The one-dimensional soft-Coulomb model of H₃

Three electrons on a continuous line repel by w(r) = 1/√(r² + 0.5625), in atomic units. Fixed nuclei of charges 1, 1 and 1 at x = −2.75, −1.25 and 2.75 attract each with v(x) = −1/√((x + 2.75)² + 0.5625) − 1/√((x + 1.25)² + 0.5625) − 1/√((x − 2.75)² + 0.5625). E is the lowest quartet, and E′ the second quartet. Nuclear repulsion is not included.

Bounds, including those on v and orbital energies, are rounded outwards (lower ones down, upper ones up). Gaps come from the printed numbers.

Cutting the line at ±24 with Neumann conditions can only lower E, and v ≥ −0.129 outside. With one, two or three electrons out there, their repulsion dropped and the rest bounded as below, the energy is at least −2.925 − 0.129 = −3.054, −1.853 − 2 × 0.129 = −2.111 or −3 × 0.129 = −0.387. So a lower bound for |x| < 24 holds on the whole line, up to −3.054.

At the nuclei, v(−2.75) = −4/3 − 1/√2.8125 − 1/√30.8125 = −2.110, v(−1.25) = −1/√2.8125 − 4/3 − 1/√16.5625 = −2.175 and v(2.75) = −1/√30.8125 − 1/√16.5625 − 4/3 = −1.759. Inside the cuts, orbitals 1 to 6 have energies of at least −1.853, −1.338, −1.187, −0.772, −0.555, −0.409. Dropping w gives E ≥ −1.853 − 1.338 − 1.187 = −4.378.

A preliminary trial state gives E ≤ −3.39. Bazley's inequality w ≥ P[P(w + c)⁻¹P]⁻¹P − c holds for any projection P and shift c > 0. If P keeps the orbital products with energy under the cutoff −3.39 + 3c, all others stay at or above −3.39, and a finite matrix gives the bound. Projected singly, the pairs in the orbitals (1,2,3), even or odd under exchange, would trade means for harmonic means:
pair | number | ⟨w⟩ | 1/⟨1/(w + 0.1)⟩ − 0.1
(1,2) odd | 1 | 0.370 − 0.050 ≈ 0.320 | 0.275
(1,3) odd | 1 | 0.561 − 0.123 ≈ 0.438 | 0.357
(2,3) odd | 1 | 0.471 − 0.192 ≈ 0.279 | 0.236
First order is about −4.378 + 0.320 + 0.438 + 0.279 ≈ −3.341. The cutoff −3.09 keeps 26 quartets and gives −3.421. The best trial state's main configurations in the first eight orbitals have these uncertified weights.
orbitals | energy | in that matrix's lowest state | in the best trial state
(1,2,3) | −1.853 − 1.338 − 1.187 = −4.378 | 0.9304 | 0.9157
(1,3,4) | −1.853 − 1.187 − 0.772 = −3.812 | 0.0376 | 0.0393
(1,2,5) | −1.853 − 1.338 − 0.555 = −3.746 | 0.0256 | 0.0305
(2,3,4) | −1.338 − 1.187 − 0.772 = −3.297 | 0.0037 | 0.0065
(1,2,6) | −1.853 − 1.338 − 0.409 = −3.600 | 0.0006 | 0.0010
(1,2,4) | −1.853 − 1.338 − 0.772 = −3.963 | 0.0012 | 0.0009
(2,3,5) | −1.338 − 1.187 − 0.555 = −3.080 | left out | 0.0008
all others | – | 0.0009 | 0.0053

Rayleigh–Ritz with walls at ±24 gives upper bounds, and gaps are relative to w's effect, 0.978.
c | cutoff | Neumann states | lower | upper | gap | time
0.1 | −3.09 | 26 | −3.421 | −3.391 | 3.1% | 50 ms
0.3 | −2.49 | 78 | −3.408 | −3.396 | 1.2% | 70 ms
0.7 | −1.29 | 506 | −3.4023 | −3.3993 | 0.31% | 0.19 s
1 | −0.39 | 1300 | −3.4012 | −3.3997 | 0.15% | 0.88 s
So −3.4012 ≤ E ≤ −3.3997. The trial state has ⟨Σw⟩ ≈ 0.917 and largest natural occupations 0.999, 0.998, 0.997, 0.003, with 1.03, 0.94 and 1.03 electrons nearest to x = −2.75, −1.25 and 2.75.

The same method encloses the other state.
state | bound without w (inside the cuts) | main orbitals and weight | lower | upper | minus E
second quartet | −3.963 | (1,2,4), 42% | −3.08102 | −3.08009 | [0.31868, 0.32111]

Moving the three nuclei gives:
spacings | nuclear repulsion | that plus E | E′ − E
0.5, 3 | w(0.5) + w(3) + w(3.5) = 1.7122 | [−1.9399, −1.9353] | [0.1839, 0.1905]
1, 3.5 | w(1) + w(3.5) + w(4.5) = 1.2986 | [−2.2222, −2.2182] | [0.2460, 0.2512]
1.5, 4 | w(1.5) + w(4) + w(5.5) = 1.02215 | [−2.3791, −2.3775] | [0.31868, 0.32111]
2, 4.5 | w(2) + w(4.5) + w(6.5) = 0.8402 | [−2.4609, −2.4588] | [0.3848, 0.3886]
3, 5.5 | w(3) + w(5.5) + w(8.5) = 0.6207 | [−2.52399, −2.52328] | [0.47540, 0.47762]
The total falls at each step outwards.